Model of an ion on its third red and first blue sidebands with a Kerr term: lowest level of a sector

A doublet (σz = ±1, σ₊ = σ₋† = |↑⟩⟨↓|) couples to an untruncated oscillator a. In units of a's quantum,
H = a†a + 0.1σz + 0.05a†²a² + 0.2(a³σ₊ + a†³σ₋) + (a†σ₊ + aσ₋).
Enclose the lowest energy E among the states that H connects to |0,↓⟩ (no quanta).

Bounds are rounded outwards (lower ones down, upper ones up). Gaps, misses and percentage errors come from the printed numbers.

a³σ₊ annihilates |0,↓⟩, and a†σ₊ and a†³σ₋ alternately generate |0,↓⟩, |1,↑⟩, |4,↓⟩, |5,↑⟩, |8,↓⟩, …. In this chain d(n) = ⟨n|H|n⟩ and β(n) = ⟨n−1|H|n⟩², counting sites from 0.
|4j,↓⟩: d(2j) = 4j − 0.1 + 0.05(4j)(4j−1) = 0.8j² + 3.8j − 0.1, β(2j) = 0.04(4j)(4j−1)(4j−2).
|4j+1,↑⟩: d(2j+1) = (4j+1) + 0.1 + 0.05(4j+1)(4j) = 0.8j² + 4.2j + 1.1, β(2j+1) = 4j+1.
Thus d = −0.1, 1.1, 4.5, 6.1, 10.7, 12.7, 18.5, 20.9, … and β = 0, 1, 0.96, 5, 13.44, 9, 52.8, 13, ….

For any weight q > 0, a link can lower the energy by at most qψ(n)² + (β/q)ψ(n−1)², by a completed square. So H ≥ diag R, with R(n) = d(n) − q(n) − β(n+1)/q(n+1) and q(0) = 0. The weights q(2j) = 0.05(4j)(4j−1) and q(2j+1) = 0.625(4j+1) give
R(2j) = 0.8j² + 3.8j − 0.1 − 0.05(4j)(4j−1) − 1.6 = 4j − 1.7,
R(2j+1) = 0.8j² + 4.2j + 1.1 − 0.625(4j+1) − 0.8(4j+2) = 0.8j² − 1.5j − 1.125.
So R = −1.7, −1.125, 2.3, −1.825, 6.3, … and E ≥ R(3) = −1.825.

Now keep sites 0 to 5 exact. For the tail, q(2j) = 0.05(4j)(4j−1) and q(2j+1) = 0.4(4j+1) give
R(2j) = 0.8j² + 3.8j − 0.1 − 0.05(4j)(4j−1) − 2.5 = 4j − 2.6,
R(2j+1) = 0.8j² + 4.2j + 1.1 − 0.4(4j+1) − 0.8(4j+2) = 0.8j² − 0.6j − 0.9.
Beyond site 5, R(n) ≥ R(7) = 4.5 ≥ x = −0.726, so there the pivots of H − x, eliminated inwards by p(n) = d(n) − x − β(n+1)/p(n+1), are at least q(n). From q(6) = 6.6, rounding down:
p(5): 13.426 − 52.8/6.6 → 5.426
p(4): 11.426 − 9/5.426 → 9.767
p(3): 6.826 − 13.44/9.767 → 5.449
p(2): 5.226 − 5/5.449 → 4.308
p(1): 1.826 − 0.96/4.308 → 1.603
p(0): 0.626 − 1/1.603 → 0.002
All are positive, so E ≥ −0.726. The state ψ = (50, −31, 7, −3, 1) has Σψ² = 3520 and Σdψ² = −250 + 1057.1 + 220.5 + 54.9 + 10.7 = 1093.2, and the links subtract 2(1550√1 + 217√0.96 + 21√5 + 3√13.44) ≥ 3641.1, so ⟨H⟩ ≤ (1093.2 − 3641.1)/3520 ≤ −0.723.

The coupling lowers the level by S = d(0) − E ≈ 0.624. Each row is a separate certificate, whose pivots keep more digits than the worked ones.
last site kept | lower (pivots) | upper (chain cut there) | gap/S | time
1 | −1.32 | −0.66 | 1.1 | 4 ms
2 | −0.761 | −0.713 | 0.077 | 3 ms
3 | −0.759 | −0.721 | 0.061 | 4 ms
5 | −0.72442 | −0.72411 | 5.0e-4 | 5 ms
6 | −0.7241734 | −0.7241640 | 1.5e-5 | 5 ms
8 | −0.724166651 | −0.724166577 | 1.2e-7 | 5 ms

The bound −1.825 misses by 176% of S, of which 31% is ⟨R⟩ − R(3) and 69% the dropped squares. Uncertified, ⟨a†a⟩ ≈ 0.346 and ⟨σz⟩ ≈ −0.444.

Second-order perturbation theory about site 0 gives −0.1 − 1/1.2 ≈ −0.9333, which is too low by 34% of S. Fourth order adds (1/1.2²)(1/1.2 − 0.96/4.6) ≈ 0.4338, and the sum, −0.4995, is too high by 36% of S.

With the couplings scaled by λ, new round weights, and the miss and S taken from each row's upper bound:
λ | bound from the least R | E | its miss/S
0.25 | −0.1625 | [−0.1506, −0.1505] | 24%
0.5 | −0.3500 | [−0.2873, −0.2872] | 34%
1.5 | −8.20 | [−1.37, −1.36] | 543%
2 | −32.10 | [−6.19, −6.18] | 426%
3 | −205.4 | [−67.4, −67.3] | 206%